Ground-state bootstrap of a double well coupled to two harmonic modes

On the whole of ℝ³, with ħ = 1, H = ½(p_x² + p_y² + p_z²) + V and
  V = 0.5(x² − 1)² + 0.25(y − x)² + z² + 0.5x²z².
Bound the ground energy E₀ on both sides.

Bounds, including derived ones, are rounded outwards (lower ones down, upper ones up). Widths and growth factors come from the printed numbers, and keep two significant digits.

Expanded, V = 0.5x⁴ + 0.5x²z² − 0.75x² − 0.5xy + 0.25y² + z² + 0.5. The ground state is invariant under z → −z and (x, y) → (−x, −y). The partial derivatives of V are
  V_x = 2x³ + xz² − 1.5x − 0.5y
  V_y = −0.5x + 0.5y
  V_z = x²z + 2z
Stationarity, ⟨[H, O]⟩ = 0, gives
  O = xp_x: ⟨p_x²⟩ = 2⟨x⁴⟩ + ⟨x²z²⟩ − 1.5⟨x²⟩ − 0.5⟨xy⟩
  O = yp_y: ⟨p_y²⟩ = −0.5⟨xy⟩ + 0.5⟨y²⟩
  O = zp_z: ⟨p_z²⟩ = ⟨x²z²⟩ + 2⟨z²⟩
  O = xp_y − yp_x: −2⟨x³y⟩ − ⟨xyz²⟩ − 0.5⟨x²⟩ + 2⟨xy⟩ + 0.5⟨y²⟩ = 0
So E₀ = ⟨ε⟩, with ε = 1.5x⁴ + 1.5x²z² − 1.5x² − xy + 0.5y² + 2z² + 0.5.

Every state has ⟨O†O⟩ ≥ 0, and the ground state also has ⟨O†[H, O]⟩ ≥ 0, as O cannot lower its energy. For O = ∂_x + W, with a polynomial W, these are ⟨P⟩ ≥ 0 and ⟨N⟩ ≥ 0, where
  P = xV_x + W² − W_x, N = ½V_xx − 2WV_x + 0.5|∇W|², and likewise in the other variables.

From below:
  O = ∂_x + 0.71x − 0.38y: P₁ = 2x⁴ + x²z² − 0.9959x² − 1.0396xy + 0.1444y² − 0.71
  O = ∂_y − 0.38x + 0.59y: P₂ = 0.1444x² − 0.9484xy + 0.8481y² − 0.59
  O = ∂_z + 1.4z: P₃ = x²z² + 3.96z² − 1.4
  ε − 0.5P₁ − 0.5P₂ − 0.5P₃ = 0.5x⁴ + 0.5x²z² − 1.07425x² − 0.006xy + 0.00375y² + 0.02z² + 1.85
This equals 1.25 + 0.02z² + 0.5x²z² + Σ vᵀGv, where the positive pivots of G's Gaussian elimination show that it is a sum of squares:
  v = (x², 1), G = [0.5, −0.539625; −0.539625, 0.6], pivots ≈ 0.50, 0.018
  v = (y, x), G = [0.00375, −0.003; −0.003, 0.005], pivots ≈ 0.0038, 0.0026
Hence E₀ ≥ 1.25.

From above:
  O = ∂_x − 0.435x − 0.165y + 0.843x³ − 0.532xz²: P₄ = 0.710649x⁶ − 0.896952x⁴z² + 0.283024x²z⁴ + 1.26659x⁴ − 0.27819x³y + 1.46284x²z² + 0.17556xyz² − 3.839775x² − 0.35645xy + 0.027225y² + 0.532z² + 0.435
  O = ∂_x + 2.21x − 0.16y + 0.057x³ + 0.071xz²: N₅ = −0.228x⁶ − 0.398x⁴z² − 0.142x²z⁴ − 8.6543795x⁴ + 0.697x³y − 4.184777x²z² + 0.391xyz² + 0.0025205z⁴ + 10.00791x² + 1.73xy − 0.16y² + 0.65691z² + 1.70485
  O = ∂_y − 0.841x + 0.687y + 0.193x³ − 0.054xz²: P₆ = 0.037249x⁶ − 0.020844x⁴z² + 0.002916x²z⁴ − 0.324626x⁴ + 0.265182x³y + 0.090828x²z² − 0.074196xyz² + 0.707281x² − 1.655534xy + 0.971969y² − 0.687
  O = ∂_y − 0.161x + 0.689y − 0.001xz²: N₇ = −0.000998x²z² + 0.001xyz² + 0.0000005z⁴ − 0.161x² + 0.85xy − 0.689y² + 0.000161z² + 0.500321
  O = ∂_z + 1.12z + 0.555x²z: P₈ = 0.308025x⁴z² + 2.2432x²z² − 0.555x² + 3.2544z² − 1.12
  O = ∂_z + 1.78z + 0.001x²z + 0.001z³: N₉ = −0.002x⁴z² − 0.002x²z⁴ + 0.0000005x⁴ − 3.563995x²z² − 0.0039955z⁴ + 0.50178x² − 7.11466z² + 2.5842
  −ε − 0.02P₄ − 0.19N₅ − 0.001P₆ − 0.91N₇ − 0.24P₈ − 0.41N₉ = 0.029069771x⁶ + 0.020473884x⁴z² + 0.022136604x²z⁴ + 0.119324726x⁴ − 0.127131382x³y + 0.189538132x²z² − 0.078637004xyz² + 0.001158805z⁴ − 0.251434481x² − 0.093415466xy + 0.155873531y² + 0.00035519z² − 2.07794861
This equals −2.29 + 0.149x²z² + Σ vᵀGv:
  v = (z², x², 1), G = [0.001158805, −0.000230934, 0.000177595; −0.000230934, 0.090724726, −0.1364172405; 0.000177595, −0.1364172405, 0.21205139], pivots ≈ 0.0012, 0.091, 0.0069
  v = (xz², x³, y, x), G = [0.022136604, 0.010236942, −0.039318502, 0.0205; 0.010236942, 0.029069771, −0.063565691, 0.0143; −0.039318502, −0.063565691, 0.155873531, −0.046707733; 0.0205, 0.0143, −0.046707733, 0.0214], pivots ≈ 0.022, 0.024, 0.0014, 2.4×10⁻⁴
Hence E₀ ≤ 2.29.

Give weight 1 to x and z and weight 2 to y and each momentum. Both conditions, for all O up to a total weight, and stationarity, for products of two such O, form a semidefinite program in the moments. Its least and greatest ⟨H⟩ bound E₀, and its duals are checked exactly. The width between the bounds is relative to the zero-point energy, E₀ − min V ≈ 1.80.

constraints | free moments | lower | upper | width | seconds
⟨V⟩ with position moments only | 7 | 0 | none | — | 0.08
weight 2, without ⟨O†[H, O]⟩ ≥ 0 | 7 | 1.28 | none | — | 0.09
weight 2 (10 operators) | 7 | 1.28 | 2.11 | 0.46 | 0.2
weight 3 (22 operators) | 21 | 1.784 | 1.895 | 0.062 | 0.2
weight 4 (49 operators) | 39 | 1.795188 | 1.79560 | 2.3×10⁻⁴ | 0.7
weight 5 (91 operators) | 84 | 1.7952708 | 1.7952750 | 2.3×10⁻⁶ | 4
weight 6 (168 operators) | 134 | 1.79527287 | 1.79527289 | 1.1×10⁻⁸ | 31

Trial states give E₀ ≤ 1.852 (Hartree product) and E₀ ≤ 1.79527290 (24 oscillator states a variable). The bootstrap's upper bound passes the first at weight 4.

With constraints left out at weight 4, each bound's distance from the opposite end of the best interval, [1.79527287, 1.79527289], grows by the factor in brackets:

restriction | lower | upper
no product of two momenta | 1.79470 (×6.7) | 1.7999 (×14)
⟨O†[H, O]⟩ ≥ 0 only to weight 3, stationarity kept | 1.784 (×130) | 1.895 (×300)
⟨O†O⟩ only to weight 3 | 1.79440 (×10) | 1.817 (×66)
no O of weight 4 acts on x | 1.784 (×130) | 1.877 (×250)
no O of weight 4 acts on z | 1.79485 (×5.0) | 1.7987 (×10)

The same constraints bound other means. The further columns are uncertified.

mean of | certified at weight 4 | a loose optimum at weight 2, without ⟨O†[H, O]⟩ ≥ 0 | Hartree product state
x² | [0.5244, 0.5264] | 1.076 | 0.47
y² | [0.8835, 0.8850] | 1.29 | 0.71
z² | [0.31764, 0.31779] | 0.35 | 0.32
xy | [0.2382, 0.2399] | 0.69 | 0 within 10⁻⁴
y²z² | [0.27741, 0.27779] | not fixed | 0.22
x²z² | [0.15445, 0.15504] | 0 within 10⁻⁴ | 0.15
x⁴ | [0.6742, 0.6763] | 1.158 | 0.56
p_x² | [0.5970, 0.5982] | 0.36 | 0.57

The loose optimum has ⟨x⁴⟩/⟨x²⟩² = 1.00, as if |x| took a single value, while the true ratio is in [2.433, 2.460]. The variance of y is at least 0.883, so the dipole sum rule makes its polarizability at least 4 × 0.883² ≥ 3.118. The harmonic approximation min V + ½Σω, with min V ≈ 0 and ω ≈ 0.66, 1.73, 2.14, gives 2.265, which is provably too high.